Contact forces on a line: energy bounds for AAB, ABB and AABB with masses 2 : 1

Particles on a continuous line, at zero total momentum, have H = Σpᵢ²/2mᵢ − Σgᵢⱼ δ(xᵢ − xⱼ), with ħ = 1, masses m_A = 2 and m_B = 1, and couplings g_AA = 1, g_AB = 4 and g_BB = 3. Like particles are bosons. Bound the bottom E of the spectrum of AAB, ABB and AABB, and test its stability.

Bounds given as decimals are rounded outwards (lower ones down, upper ones up), and decimal values of ε down. Percentages come from the printed numbers.

Pairs. If the kinetic energy is shared out as Σaᵢⱼpᵢⱼ², with pᵢⱼ conjugate to xᵢ − xⱼ, each attractive pair contributes at least −g²/4a. With μ the reduced mass, the naive a = 1/[2μ(N − 1)], for N particles, drops the pairs' overall motion, and Hall and Post's a = (mᵢ + mⱼ)/(2μΣm) does not. Their optimized version also mixes spectators' momenta into each pᵢⱼ (particles are numbered alphabetically). Percentages are gaps to the best upper bound, relative to its size.
For AAB, the attractive pairs AA and AB get a = (1/4, 3/8) and E ≥ −1 + 2 × (−32/3) = −67/3 (62%), or a = (2/5, 9/20) and E ≥ −5/8 + 2 × (−80/9) = −1325/72 (33%). With p₁₂ = (p₁ − p₂)/2 and p₁₃ = (p₁ − p₃)/2 − (1/24)p₂, the shares can be a = (0.1551, 0.5877), rounded down, and E ≥ −15.23 (10%).
For ABB, the attractive pairs AB and BB get a = (3/8, 1/2) and E ≥ 2 × (−32/3) − 9/2 = −155/6 (54%), or a = (9/16, 1/2) and E ≥ 2 × (−64/9) − 9/2 = −337/18 (11%). Optimizing gained nothing, once the mixing was rounded to simple fractions.
For AABB, the attractive pairs AA, AB and BB get a = (1/6, 1/4, 1/3) and E ≥ −3/2 + 4 × (−16) − 27/4 = −289/4 (91%), or a = (1/3, 3/8, 1/3) and E ≥ −3/4 + 4 × (−32/3) − 27/4 = −301/6 (32%). With p₁₂ = (p₁ − p₂)/2, p₁₃ = (p₁ − p₃)/2 + (1/40)p₂ + (1/10)p₄ and p₃₄ = (p₃ − p₄)/2, the shares can be a = (0.1044, 0.4382, 0.3688), rounded down, and E ≥ −45.01 (19%).

Orderings. Cut space into the orderings of the particles, and split each contact's g into shares y and y′ for the two orderings that meet there. In one ordering, give the particles numbers u that step up by y from left to right. Completing the squares |∂ᵢΨ + 2mᵢuᵢΨ|², with Σmu shifted to 0, absorbs those shares and leaves the energy ε = −2[Σmu² − (Σmu)²/Σm], so E ≥ min ε. One choice is y = g/2. Another is Barta's, 2mᵢuᵢ = −∂ᵢ ln ψ for ψ = exp(−Σκᵢⱼ|xᵢ − xⱼ|) with κ = μg, and then ε is ψ's local energy. Mirror images are counted together.
For AAB, κ = 1 (AA) and 8/3 (AB).
ordering | ε for y = g/2 | 2mu from ψ | its ε
AAB | −43/5 | −11/3, −5/3, 16/3 | −329/18
ABA | −32 | −11/3, 0, 11/3 | −121/18
Halving is limited by ABA, where u = (0, 2, 4) and E ≥ −2[36 − 10²/5] = −32 (132%). Barta's choice is limited by AAB, and gives E ≥ −329/18 (32%).
For ABB, κ = 8/3 (AB) and 3/2 (BB).
ordering | ε for y = g/2 | 2mu from ψ | its ε
ABB | −139/8 | −16/3, 7/6, 25/6 | −593/36
BAB | −16 | −25/6, 0, 25/6 | −625/36
Halving is limited by ABB, where u = (0, 2, 7/2) and E ≥ −2[65/4 − (11/2)²/4] = −139/8 (3.3%). Barta's choice is limited by BAB, and gives E ≥ −625/36 (3.2%).
For AABB, κ = 1 (AA), 8/3 (AB) and 3/2 (BB).
ordering | ε for y = g/2 | 2mu from ψ | its ε
AABB | −107/4 | −19/3, −13/3, 23/6, 41/6 | −545/12
ABAB | −176/3 | −19/3, −3/2, 1, 41/6 | −139/4
ABBA | −251/4 | −19/3, −3/2, 3/2, 19/3 | −803/36
BAAB | −83/4 | −41/6, −1, 1, 41/6 | −1699/36
Halving is limited by ABBA, where u = (0, 2, 7/2, 11/2) and E ≥ −2[307/4 − (33/2)²/6] = −251/4 (66%). Barta's choice is limited by BAAB, and gives E ≥ −1699/36 (25%).

Best shares. Maximizing min ε, with y + y′ ≥ g at each contact, is a convex problem, whose solution is rounded here. The last column compares its multipliers with the orderings' probabilities in the best one-term trial state shown below, each rounded so that they add up to 1. For AAB:
ordering | y | ε | probability
AAB | 0.5, 2.67 | −14.15 | 0.695 / 0.632
ABA | 1.33, 1.33 | −14.16 | 0.305 / 0.368
So E ≥ −14.16, and with six decimals in y, E ≥ −14.15 (2.5%, 0.04 s).
For ABB:
ordering | y | ε | probability
ABB | 1.949, 1.5 | −16.82 | 0.603 / 0.610
BAB | 2.051, 2.051 | −16.83 | 0.397 / 0.390
So E ≥ −16.83, and with six decimals in y, E ≥ −16.8221 (0.0095%, <0.01 s).
For AABB:
ordering | y | ε | probability
AABB | 0.5, 2.65, 1.5 | −38.28 | 0.317 / 0.296
ABAB | 1.18, 1.35, 2.63 | −38.32 | 0.341 / 0.352
ABBA | 1.37, 1.5, 1.37 | −38.21 | 0.131 / 0.163
BAAB | 2.82, 0.5, 2.82 | −38.20 | 0.211 / 0.189
So E ≥ −38.32, and with six decimals in y, E ≥ −38.27 (0.98%, 0.02 s).

Upper bounds. The state exp(−Σ c × gap between neighbours) is continuous if each rate c depends only on the two groups that the gap separates, and an ordering then has weight Π1/c, as does its mirror image.
For AAB, ψ has c = 11/3 (A|AB) and 16/3 (B|AA), and the weighted mean of its ε gives E ≤ −13.41. Rates (4.2, 4.9) give −13.71, and a sum of six such terms gives −13.80 (0.2 s).
For ABB, ψ has c = 16/3 (A|BB) and 25/6 (B|AB), and the weighted mean of its ε gives E ≤ −16.81. A sum of six such terms gives −16.8205 (0.1 s).
For AABB, ψ has c = 19/3 (A|ABB), 41/6 (B|AAB), 32/3 (AA|BB) and 47/6 (AB|AB), and the weighted mean of its ε gives E ≤ −37.26. Rates (7, 6.5, 10, 8.4) give −37.76, and a sum of six such terms gives −37.90 (0.6 s).

Result. The same method bounds the fragments, whose energies are the break-up thresholds. For AAB, −14.15 ≤ E ≤ −13.80. The thresholds obey E(AB) ≥ −16/3 and E(AA) ≥ −1/2, so AAB is stable by at least 8.4. For ABB, −16.8221 ≤ E ≤ −16.8205. The thresholds obey E(AB) ≥ −16/3 and E(BB) ≥ −9/4, so ABB is stable by at least 11. For AABB, −38.27 ≤ E ≤ −37.90. The thresholds obey E(ABB) ≥ −16.83, E(AAB) ≥ −14.15, E(AB) + E(AB) ≥ −10.67 and E(BB) + E(AA) ≥ −2.75, so AABB is stable by at least 21.